Relaxation rate of a facilitated spin chain with a softened constraint

In equilibrium the sites of an infinite chain independently hold 0 or 1, with probabilities 1/2 and 1/2. Site i is redrawn at rate 1 if at least one of the sets {i − 2, i + 2} and {i − 1, i + 1, i + 2} holds only 1's, and at rate 1/20 otherwise. Bound the generator's gap Δ.

All bounds are rounded outwards (lower ones down, upper ones up). The percentage width comes from the printed bounds, as does the percentage after “at least”, which is rounded down.

Minus the generator is H = Σhᵢ, where hᵢ = g(1 − average over site i), and the rate g depends on the context, which is written with a dot for that site. Comparison with independent sites gives Δ ≥ 1/20.

On 2 free sites (in parentheses) between fixed ones, the nonzero blocks of H are
00(00,01,10,11)00 (and 6 more with this spectrum): [[2,−1,−1,0], [−1,2,0,−1], [−1,0,2,−1], [0,−1,−1,2]]/40, eigenvalues 0, 1/20 (×2), 1/10
00(00,01,10,11)11 (and 1 more with this spectrum): [[2,−1,−1,0], [−1,2,0,−1], [−1,0,21,−20], [0,−1,−20,21]]/40, characteristic polynomial x(20x − 1)(800x² − 880x + 61), eigenvalues 0, 1/20, (22 − √362)/40, (22 + √362)/40
01(00,01,10,11)01 (and 3 more with this spectrum): [[21,−20,−1,0], [−20,21,0,−1], [−1,0,21,−20], [0,−1,−20,21]]/40, eigenvalues 0, 1/20, 1, 21/20
01(00,01,10,11)11 (and 1 more with this spectrum): [[21,−20,−1,0], [−20,40,0,−20], [−1,0,21,−20], [0,−20,−20,40]]/40, characteristic polynomial x(x − 1)(40x² − 82x + 23), eigenvalues 0, (41 − √761)/40, 1, (41 + √761)/40
11(00,01,10,11)11: [[2,−1,−1,0], [−1,2,0,−1], [−1,0,2,−1], [0,−1,−1,2]]/2, eigenvalues 0, 1 (×2), 2

On 3 free sites, the slowest blocks of H are
00(000,001,010,011,100,101,110,111)00: [[3,−1,−1,0,−1,0,0,0], [−1,3,0,−1,0,−1,0,0], [−1,0,3,−1,0,0,−1,0], [0,−1,−1,3,0,0,0,−1], [−1,0,0,0,3,−1,−1,0], [0,−1,0,0,−1,3,0,−1], [0,0,−1,0,−1,0,3,−1], [0,0,0,−1,0,−1,−1,3]]/40, eigenvalues 0, 1/20 (×3), 1/10 (×3), 3/20
00(000,001,010,011,100,101,110,111)01 (and 2 more with this spectrum): [[3,−1,−1,0,−1,0,0,0], [−1,3,0,−1,0,−1,0,0], [−1,0,3,−1,0,0,−1,0], [0,−1,−1,3,0,0,0,−1], [−1,0,0,0,22,−20,−1,0], [0,−1,0,0,−20,22,0,−1], [0,0,−1,0,−1,0,22,−20], [0,0,0,−1,0,−1,−20,22]]/40, characteristic polynomial x(20x − 1)²(10x − 1)(800x² − 880x + 61)(800x² − 960x + 107), eigenvalues 0, 1/20 (×2), (22 − √362)/40, 1/10, (24 − √362)/40, …

Upper bounds. A test function Σₓe^(ikx)uₓ gives Δ ≤ f/S, its Dirichlet form over its variance, per site. Below, [w] is 1 where the string w occurs and 0 elsewhere. For u = [0000] at k = 0, f sums probability × rate × |change|² over one direction of each move that contributes: 000(1→0)000 1/128 × 1/40 × 16; 000(1→0)001 1/128 × 1/40 × 9; 000(1→0)01 1/64 × 1/40 × 4; 000(1→0)1 1/32 × 1/40 × 1; 100(1→0)000 1/128 × 1/40 × 9; 100(1→0)001 1/128 × 1/40 × 4; 100(1→0)01 1/64 × 1/40 × 1; 10(1→0)000 1/64 × 1/40 × 4; 10(1→0)001 1/64 × 1/40 × 1; 1(1→0)000 1/32 × 1/40 × 1. S is the Fourier sum of the covariances at all distances. The best few distinct bounds from each length of string, with k the best multiple of π/2 or π/3 for each u:
u | mean | covariance at distance 0, 1, … | k | S | f | Δ ≤
[0] | 1/2 | 1/4 | 0 | 1/4 | 111/1280 | 111/320
[00] | 1/4 | 3/16, 1/16 | 0 | 5/16 | 69/640 | 69/200
[01] | 1/4 | 3/16, −1/16 | π | 5/16 | 157/1280 | 157/400
[000] | 1/8 | 7/64, 3/64, 1/64 | 0 | 15/64 | 41/1280 | 41/300
[010] | 1/8 | 7/64, −1/64, 1/64 | π | 11/64 | 13/320 | 13/55
[0000] | 1/16 | 15/256, 7/256, 3/256, 1/256 | 0 | 37/256 | 33/2560 | 33/370
[00000] | 1/32 | 31/1024, 15/1024, 7/1024, 3/1024, … | 0 | 83/1024 | 89/10240 | 89/830
[000001] | 1/64 | 63/4096, −1/4096, −1/4096, −1/4096, … | 0 | 53/4096 | 13/8192 | 13/106
Optimizing u on 2, 3, 7, 9 sites (2, 4, 64, 256 parameters, 0.3 s) gives Δ ≤ 0.319, 0.0886, 0.07297, 0.07273 at k = 0.

Lower bounds. Let εₘ be the least nonzero level of m consecutive terms with the worst fixed boundary. Terms more than 2 apart commute, so their products are ≥ 0, and ‖h‖ ≤ 1. Squaring the block and adding its translates, as Knabe did, then gives Δ ≥ (mεₘ − 2²)/(m − 2), which no length below makes positive. More flexibly, a semidefinite program makes Σᵢⱼhᵢhⱼ/(m − |i − j|) − γΣhᵢ/m + Y⊗1 − 1⊗Y ≥ 0 on the block, where Y acts on the excited states of m − 1 terms, within each class of strings that they connect. Over all translates Y cancels and only distant products are missing, so H² ≥ γH and Δ ≥ γ.
m | largest matrix | εₘ ≥ | that boundary | unknowns in Y | γ | seconds
3 | 8 | 1/20 | 00…00 | 96 | fails (≈ −0.17) | 0.03
4 | 16 | 1/20 | 00…00 | 448 | fails (≈ −0.010) | 0.08
5 | 32 | 1/20 | 00…00 | 1920 | 0.0703 | 1
6 | 64 | 1/20 | 00…00 | 7936 | 0.07203 | 45
7 | 128 | 0.049999 | 00…00 | – | not run | 0.1
8 | 256 | 0.049999 | 00…00 | – | not run | 0.4

What mattered at m = 5. Each version of that inequality is limited by a worst block state (uncertified), whose products at distance 0, 1, … add up to about the best γ, in units of its energy. With Y = 0 it has 6, 20, 46, 7, 21% of its energy on successive terms, whereas Y forces equal shares.
version | % of its energy in the leading contexts | products by distance | γ
Y = 0 | 01·11: 37, 11·11: 10, 10·11: 7, 00·11: 6, the rest: 40 | 0.643, −0.219, −0.527, 0.045, 0.010 | none
no products beyond distance 2 | 01·11: 19, 01·00: 10, 01·10: 9, 11·10: 7, the rest: 55 | 0.413, −0.138, −0.287 | none
full | 00·00: 26, 01·00: 14, 00·10: 11, 00·01: 11, the rest: 38 | 0.1318, −0.0314, −0.0426, 0.0082, 0.0044 | 0.0703

So 0.07203 ≤ Δ ≤ 0.07273, a width of 0.96% of the upper bound. The level ε₈ ≤ 0.050001, with 20, ≈0, ≈0, ≈0, ≈0, ≈0, 40, 40% of its energy on successive terms (averaged over its degenerate states), lies at least 30% below Δ: the ends put it inside the bulk gap.